From DQ towards DQG, one inequality at a time: GeF⁺ at 2 Å, (10e, 8o)

The bond is stretched from 1.69 to 2 Å. H is the Coulomb Hamiltonian of 10 electrons in the 8 natural orbitals of a ¹A₁ CASSCF/cc-pVDZ solution, with 15 inner orbitals (8 a₁, 1 a₂, 3 b₁, 3 b₂) kept full. This finite model is defined by its integrals in double precision, and its lower bounds say nothing about the continuum.

Orbitals (C2v labels; main atomic weights; outer means beyond the valence shells):
1 (a₁): σ on F; F 2s 86%, Ge 4s 10%
2 (a₁): σ on Ge; Ge 4s 84%, F 2s 8%
3 (b₁), 4 (b₂): F 2pπ
5 (a₁): σ; F 2p 79%, Ge 4p 18%
6 (a₁): σ*; Ge 4p 53%, F 2p 13%, non-valence 28%
7 (b₁), 8 (b₂): partly outer F pπ

The determinant Φ with occupations |22222000⟩ lies at −2174.4669 hartree. E is H's lowest singlet eigenvalue, in millihartree (mEh) from there, and −E will be called the correlation energy. Starting from the DQ lower bound, how much does each short violated inequality of type G buy?

Energy bounds are rounded outwards (lower ones down, upper ones up). The gaps and percentages that follow come from the printed numbers.

⟨H⟩ is linear in the one- and two-electron density matrices (the moments), so its minimum under conditions that every state obeys is a lower bound, here certified in interval arithmetic. The minimizing moments are called the optimum. With annihilators a, occupations n = a†a and their total N, ⟨B†B⟩ ≥ 0 for any linear combination B of monomials aa (D), a†a† (Q) or a†a (G). The moments are spin-invariant, and obey the sum rules ⟨X(N − 10)⟩ = ⟨XS_z⟩ = 0 for X = 1 or a†a.

Full CI (328 ¹A₁ functions) gives a state Ψ with the leading weights |22222000⟩ 0.957, |22220200⟩ 0.0086, |22121110⟩ 0.0086, |22211101⟩ 0.0086, |22112011⟩ 0.0065, |22022020⟩ 0.0038 and occupations 1.999, 1.999, 1.975, 1.975, 1.963, 0.038, 0.025, 0.025. Ψ proves E ≤ −120.16 and is numerically exact, so a lower bound's gap to that is its own slack. DQ gives E ≥ −724.0, a gap of 503% of the correlation energy, and DQG gives E ≥ −123.72 (3.0%, in 0.2 s). Each step below finds a few monomials that expose a violation in the last optimum, imposes the condition on all their combinations (a small block of its matrix), and minimizes again. Progress is given as a share of the way from DQ to DQG. Moments are uncertified, and those of the DQ optimum include the occupations 1.999, 1.993, 1.798, 1.798, 1.803, 0.203, 0.202, 0.202.

Step 1. The optimum violates G on orbitals 4 [F 2pπ], 5 [σ], 6 [σ*] and 8 [partly outer F pπ]. Take B₁ = a†₈↑a₄↑, B₂ = a†₆↓a₅↓ and B₃ = a†₅↑a₆↑.
rounded mean of | Ψ | DQ
B₁†B₁ = n₄↑(1−n₈↑) = n₄↑ − n₄↑n₈↑ | 0.987 | 0.899
B₂†B₂ = n₅↓(1−n₆↓) = n₅↓ − n₅↓n₆↓ | 0.980 | 0.898
B₃†B₃ = (1−n₅↑)n₆↑ = n₆↑ − n₅↑n₆↑ | 0.018 | 0.098
B₁†B₂ = a†₄↑a₈↑a†₆↓a₅↓ = −a†₄↑a†₆↓a₈↑a₅↓ | −0.010 | −0.002
B₁†B₃ = a†₄↑a₈↑a†₅↑a₆↑ = −a†₄↑a†₅↑a₈↑a₆↑ | 0.040 | 0.295
B₂†B₃ = a†₅↓a₆↓a†₅↑a₆↑ = a†₅↑a†₅↓a₆↓a₆↑ | −0.094 | −0.296
For B = B₁ − B₂ − 3B₃, the last column gives ⟨B†B⟩ = 0.899 + 0.898 + 9×0.098 + 2×0.002 − 6×0.295 − 6×0.296 = −0.863, against 1.345 in Ψ. Then E ≥ −691.3, up by 32.7, and 5.4% of the way.

Step 2. The optimum violates G on orbitals 3, 4 [F 2pπ], 5 [σ], 6 [σ*] and 7, 8 [partly outer F pπ]. Take B₁ = a†₇↓a₃↓, B₂ = a†₈↓a₄↓ and B₃ = a†₅↑a₆↑.
rounded mean of | Ψ | after step 1
B₁†B₁ = n₃↓(1−n₇↓) = n₃↓ − n₃↓n₇↓ | 0.987 | 0.898
B₂†B₂ = n₄↓(1−n₈↓) = n₄↓ − n₄↓n₈↓ | 0.987 | 0.898
B₃†B₃ = (1−n₅↑)n₆↑ = n₆↑ − n₅↑n₆↑ | 0.018 | 0.099
B₁†B₂ = a†₃↓a₇↓a†₈↓a₄↓ = −a†₃↓a†₈↓a₇↓a₄↓ | −0.010 | −0.004
B₁†B₃ = a†₃↓a₇↓a†₅↑a₆↑ = −a†₃↓a†₅↑a₇↓a₆↑ | −0.053 | −0.347
B₂†B₃ = a†₄↓a₈↓a†₅↑a₆↑ = −a†₄↓a†₅↑a₈↓a₆↑ | 0.053 | 0.324
For B = B₁ − B₂ + 2B₃, the last column gives ⟨B†B⟩ = 0.898 + 0.898 + 4×0.099 + 2×0.004 − 4×0.347 − 4×0.324 = −0.484, against 1.642 in Ψ. Then E ≥ −652.8, up by 38.5, and 12% of the way.

Step 3. The optimum violates G on orbitals 3, 4 [F 2pπ], 5 [σ], 6 [σ*] and 7, 8 [partly outer F pπ]. Take B₁ = a†₈↑a₄↑, B₂ = a†₅↓a₆↓ and B₃ = a†₃↑a₇↑.
rounded mean of | Ψ | after step 2
B₁†B₁ = n₄↑(1−n₈↑) = n₄↑ − n₄↑n₈↑ | 0.987 | 0.902
B₂†B₂ = (1−n₅↓)n₆↓ = n₆↓ − n₅↓n₆↓ | 0.018 | 0.131
B₃†B₃ = (1−n₃↑)n₇↑ = n₇↑ − n₃↑n₇↑ | 0.012 | 0.098
B₁†B₂ = a†₄↑a₈↑a†₅↓a₆↓ = −a†₄↑a†₅↓a₈↑a₆↓ | 0.053 | 0.241
B₁†B₃ = a†₄↑a₈↑a†₃↑a₇↑ = a†₃↑a†₄↑a₈↑a₇↑ | 0.036 | 0.290
B₂†B₃ = a†₆↓a₅↓a†₃↑a₇↑ = −a†₃↑a†₆↓a₇↑a₅↓ | 0.010 | −0.072
For B = B₁ − 2B₂ − 2B₃, the last column gives ⟨B†B⟩ = 0.902 + 4×0.131 + 4×0.098 − 4×0.241 − 4×0.290 − 8×0.072 = −0.882, against 0.831 in Ψ. Then E ≥ −625.7, up by 27.1, and 16% of the way.

Step 4. The optimum violates G on orbitals 3, 4 [F 2pπ], 5 [σ], 6 [σ*] and 7, 8 [partly outer F pπ]. Take B₁ = a†₇↓a₃↓, B₂ = a†₅↓a₆↓ and B₃ = a†₄↑a₈↑.
rounded mean of | Ψ | after step 3
B₁†B₁ = n₃↓(1−n₇↓) = n₃↓ − n₃↓n₇↓ | 0.987 | 0.898
B₂†B₂ = (1−n₅↓)n₆↓ = n₆↓ − n₅↓n₆↓ | 0.018 | 0.122
B₃†B₃ = (1−n₄↑)n₈↑ = n₈↑ − n₄↑n₈↑ | 0.012 | 0.088
B₁†B₂ = a†₃↓a₇↓a†₅↓a₆↓ = −a†₃↓a†₅↓a₇↓a₆↓ | −0.040 | −0.291
B₁†B₃ = a†₃↓a₇↓a†₄↑a₈↑ = a†₃↓a†₄↑a₈↑a₇↓ | 0.046 | 0.259
B₂†B₃ = a†₆↓a₅↓a†₄↑a₈↑ = −a†₄↑a†₆↓a₈↑a₅↓ | −0.010 | 0.086
For B = B₁ + 2B₂ − 2B₃, the last column gives ⟨B†B⟩ = 0.898 + 4×0.122 + 4×0.088 − 4×0.291 − 4×0.259 − 8×0.086 = −1.150, against 0.843 in Ψ. Then E ≥ −592.8, up by 32.9, and 22% of the way.

Step 5. The optimum violates G on orbital 8 [partly outer F pπ]. For B = a†₈↑a₈↓, B†B = (1−n₈↑)n₈↓ = n₈↓ − n₈↑n₈↓ has the mean 0.008 in Ψ, but −0.040 in that optimum. Then E ≥ −587.1, up by 5.7, and 23% of the way.

Step 6. The optimum violates G on orbitals 3 [F 2pπ], 5 [σ], 6 [σ*] and 7 [partly outer F pπ]. Take B₁ = a†₇↓a₃↓, B₂ = a†₆↓a₅↓ and B₃ = a†₃↑a₇↑.
rounded mean of | Ψ | after step 5
B₁†B₁ = n₃↓(1−n₇↓) = n₃↓ − n₃↓n₇↓ | 0.987 | 0.920
B₂†B₂ = n₅↓(1−n₆↓) = n₅↓ − n₅↓n₆↓ | 0.980 | 0.846
B₃†B₃ = (1−n₃↑)n₇↑ = n₇↑ − n₃↑n₇↑ | 0.012 | 0.080
B₁†B₂ = a†₃↓a₇↓a†₆↓a₅↓ = −a†₃↓a†₆↓a₇↓a₅↓ | 0.012 | −0.013
B₁†B₃ = a†₃↓a₇↓a†₃↑a₇↑ = a†₃↑a†₃↓a₇↓a₇↑ | −0.063 | −0.284
B₂†B₃ = a†₅↓a₆↓a†₃↑a₇↑ = −a†₃↑a†₅↓a₇↑a₆↓ | −0.053 | −0.265
For B = B₁ + B₂ + 3B₃, the last column gives ⟨B†B⟩ = 0.920 + 0.846 + 9×0.080 − 2×0.013 − 6×0.284 − 6×0.265 = −0.834, against 1.403 in Ψ. Then E ≥ −548.5, up by 38.6, and 29% of the way.

Step 7. The optimum violates G on orbitals 3, 4 [F 2pπ], 5 [σ], 6 [σ*] and 7, 8 [partly outer F pπ]. Take B₁ = a†₆↓a₅↓, B₂ = a†₃↑a₇↑ and B₃ = a†₄↓a₈↓.
rounded mean of | Ψ | after step 6
B₁†B₁ = n₅↓(1−n₆↓) = n₅↓ − n₅↓n₆↓ | 0.980 | 0.853
B₂†B₂ = (1−n₃↑)n₇↑ = n₇↑ − n₃↑n₇↑ | 0.012 | 0.093
B₃†B₃ = (1−n₄↓)n₈↓ = n₈↓ − n₄↓n₈↓ | 0.012 | 0.080
B₁†B₂ = a†₅↓a₆↓a†₃↑a₇↑ = −a†₃↑a†₅↓a₇↑a₆↓ | −0.053 | −0.238
B₁†B₃ = a†₅↓a₆↓a†₄↓a₈↓ = −a†₄↓a†₅↓a₈↓a₆↓ | 0.040 | 0.237
B₂†B₃ = a†₇↑a₃↑a†₄↓a₈↓ = −a†₄↓a†₇↑a₈↓a₃↑ | −0.009 | 0.047
For B = B₁ + 2B₂ − 2B₃, the last column gives ⟨B†B⟩ = 0.853 + 4×0.093 + 4×0.080 − 4×0.238 − 4×0.237 − 8×0.047 = −0.731, against 0.776 in Ψ. Then E ≥ −525.0, up by 23.5, and 33% of the way.

Step 8. The optimum violates G on orbitals 4 [F 2pπ], 5 [σ], 6 [σ*] and 8 [partly outer F pπ]. Take B₁ = a†₈↓a₄↓, B₂ = a†₅↑a₆↑ and B₃ = a†₄↑a₈↑.
rounded mean of | Ψ | after step 7
B₁†B₁ = n₄↓(1−n₈↓) = n₄↓ − n₄↓n₈↓ | 0.987 | 0.920
B₂†B₂ = (1−n₅↑)n₆↑ = n₆↑ − n₅↑n₆↑ | 0.018 | 0.101
B₃†B₃ = (1−n₄↑)n₈↑ = n₈↑ − n₄↑n₈↑ | 0.012 | 0.080
B₁†B₂ = a†₄↓a₈↓a†₅↑a₆↑ = −a†₄↓a†₅↑a₈↓a₆↑ | 0.053 | 0.229
B₁†B₃ = a†₄↓a₈↓a†₄↑a₈↑ = a†₄↑a†₄↓a₈↓a₈↑ | −0.063 | −0.269
B₂†B₃ = a†₆↑a₅↑a†₄↑a₈↑ = −a†₄↑a†₆↑a₈↑a₅↑ | −0.012 | 0.019
For B = B₁ − 2B₂ + 2B₃, the last column gives ⟨B†B⟩ = 0.920 + 4×0.101 + 4×0.080 − 4×0.229 − 4×0.269 − 8×0.019 = −0.500, against 0.739 in Ψ. Then E ≥ −513.9, up by 11.1, and 35% of the way.

Step 9. The optimum violates G on orbitals 3, 4 [F 2pπ], 5 [σ], 6 [σ*] and 7, 8 [partly outer F pπ]. Take B₁ = a†₇↓a₃↓, B₂ = a†₆↓a₅↓ and B₃ = a†₄↑a₈↑.
rounded mean of | Ψ | after step 8
B₁†B₁ = n₃↓(1−n₇↓) = n₃↓ − n₃↓n₇↓ | 0.987 | 0.921
B₂†B₂ = n₅↓(1−n₆↓) = n₅↓ − n₅↓n₆↓ | 0.980 | 0.872
B₃†B₃ = (1−n₄↑)n₈↑ = n₈↑ − n₄↑n₈↑ | 0.012 | 0.073
B₁†B₂ = a†₃↓a₇↓a†₆↓a₅↓ = −a†₃↓a†₆↓a₇↓a₅↓ | 0.012 | −0.012
B₁†B₃ = a†₃↓a₇↓a†₄↑a₈↑ = a†₃↓a†₄↑a₈↑a₇↓ | 0.046 | 0.221
B₂†B₃ = a†₅↓a₆↓a†₄↑a₈↑ = −a†₄↑a†₅↓a₈↑a₆↓ | 0.053 | 0.221
For B = B₁ + B₂ − 3B₃, the last column gives ⟨B†B⟩ = 0.921 + 0.872 + 9×0.073 − 2×0.012 − 6×0.221 − 6×0.221 = −0.226, against 1.505 in Ψ. Then E ≥ −501.7, up by 12.2, and 37% of the way.

Step 10. The optimum violates G on orbitals 7, 8 [partly outer F pπ]. Take B₁ = a†₈↑a₇↓ and B₂ = a†₇↑a₈↓.
rounded mean of | Ψ | after step 9
B₁†B₁ = n₇↓(1−n₈↑) = n₇↓ − n₇↓n₈↑ | 0.010 | −0.003
B₂†B₂ = (1−n₇↑)n₈↓ = n₈↓ − n₇↑n₈↓ | 0.010 | −0.007
B₁†B₂ = a†₇↓a₈↑a†₇↑a₈↓ = −a†₇↑a†₇↓a₈↓a₈↑ | −0.001 | −0.031
The last column's −0.007 for B₂ is already impossible, and the cross term makes it worse. For B = B₁ + B₂, ⟨B†B⟩ = −0.003 − 0.007 − 2×0.031 = −0.072, against 0.018 in Ψ. Then E ≥ −501.6, up by 0.1, and 37% of the way.

Some later steps, taken in the same way:
step | type | the block's lowest eigenvalue | E ≥ | of the way | gap over −E
15 | G | −0.019 | −489.3 | 39% | 307%
20 | G | −0.018 | −488.5 | 39% | 307%
30 | G | −0.0070 | −482.9 | 40% | 302%
40 | G | −0.00086 | −482.3 | 40% | 301%

At step 10, withdrawing the block of step 1, 2, 3, 4, 5, 6, 7, 8, 9 or 10 would cost 41.5, under 0.1, 59.9, 69.6, 0.1, 37.6, 41.3, 16.9, 12.3 or 0.1 mEh. After step 40, the whole matrix still has an eigenvalue of −0.71 in G.